Barta's bound for the Heisenberg model on a 12-site fragment of the square lattice

For 12 spins 1/2, H = Σ Sᵢ·Sⱼ over 16 bonds: 1–2, 1–5, 2–3, 2–6, 3–7, 4–5, 4–8, 5–6, 5–9, 6–7, 6–10, 8–9, 8–11, 9–10, 9–12, 11–12. Bound the lowest energy E with total Sᶻ = 0, and the step from E to the lowest energy with Sᶻ = 1.

Bounds are rounded outwards (lower ones down, upper ones up) unless marked “about”. Errors and the step's range come from the printed bounds.

Rotating the sublattice {1,3,4,6,9,11} by π about z (Marshall) makes every exchange element −1/2, so E ≥ min Hψ/ψ for any ψ > 0 on the 924 configurations with 6 spins down. By Lieb–Mattis the ground state has spin (6 − 6)/2 = 0, so E is its energy. If a counts antiparallel bonds, ψ = 1 has Hψ/ψ = 4 − a. As a is at most 16 and averages 16×2×6×6/(12×11) = 96/11, −12 ≤ E ≤ −4.727.

Take ψ = tᵃ with t = 1.3. Exchanging an antiparallel bond's spins adds −½t^(the change in a) to the diagonal energy. The worst configuration at each a:
a | configurations | down spins of the worst | Hψ/ψ
16 | 2 | {1,3,4,6,9,11} | −4 − ½(2t⁻² + 4t⁻³ + 6t⁻⁴ + 2t⁻⁵ + 2t⁻⁶) ≥ −7.029
14 | 4 | {1,4,6,7,9,11} | −3 − ½(t² + 2t⁻¹ + 2t⁻² + 2t⁻³ + 5t⁻⁴ + t⁻⁵ + t⁻⁶) ≥ −6.775
13 | 20 | {2,4,6,7,9,11} | −2.5 − ½(t + 3 + t⁻¹ + 2t⁻² + 2t⁻³ + 3t⁻⁴ + t⁻⁵) ≥ −6.742
12 | 38 | {1,3,4,6,10,11} | −2 − ½(t⁴ + 1 + 2t⁻¹ + 5t⁻² + 3t⁻³) ≥ −6.860
11 | 84 | {1,3,6,8,10,11} | −1.5 − ½(2t² + 2t + 2 + 2t⁻² + 3t⁻³) ≥ −6.765
10 | 140 | {3,4,5,6,10,11} | −1 − ½(3t² + 2t + 2 + 2t⁻¹ + t⁻²) ≥ −6.901
9 | 208 | {1,3,5,7,8,9} | −0.5 − ½(4t² + 3t + 1 + t⁻¹) ≥ −6.715
8 | 196 | {1,4,5,6,7,11} | −½(t⁶ + 2t² + 3t + 1 + t⁻¹) ≥ −6.939
7 | 152 | {1,3,4,5,8,9} | 0.5 − ½(t⁶ + t³ + 2t² + t + 1 + t⁻¹) ≥ −6.237
6 | 40 | {1,2,3,4,8,11} | 1 − ½(2t⁵ + 4t²) ≥ −6.093
5 | 36 | {1,2,4,5,6,7} | 1.5 − ½(t⁶ + t⁴ + t³ + t + 1) ≥ −4.590
3 | 4 | {1,2,3,5,6,7} | 2.5 − ½(2t⁴ + t²) ≥ −1.202
So E ≥ −7.029. Raising t worsens the row a = 8, and lowering it a = 16. Numerically, those values of a hold 3.5% and 18% of the true state's weight.

For comparison, H is the sum of the stars of 2 and 4 bonds around {1,3,4,6,9,11}, with the minima −(2 + 2)/4 and −(4 + 2)/4, so E ≥ −4×1 − 2×1.5 = −7.

The eigenvector certifies −6.38660 ≤ E ≤ −6.38659. Barta's and Rayleigh's bounds, each optimized, with parameters counted after symmetry and errors relative to that upper end:
  tᵃ (1 parameter): −6.997 (9.6%) and −6.090 (4.6%)
  a factor per bond (8 parameters): −6.871 (7.6%) and −6.233 (2.4%)
  + pairs at distance 2 (20 parameters): −6.607 (3.5%) and −6.339 (0.75%)
  + all pairs (29 parameters): −6.531 (2.3%) and −6.3772 (0.15%)
Rayleigh's best t is about 1.438, and at its unrounded value Barta's bound is about −9.5.

With 5 spins down, such functions give [−6.205, −5.9]. So by them alone the singlet–triplet gap lies between −6.205 + 6.3772 = 0.1722 and −5.9 + 6.531 = 0.631. That sector's eigenvector certifies [−5.92806, −5.92805], and the two eigenvectors narrow the difference to [0.45853, 0.45855].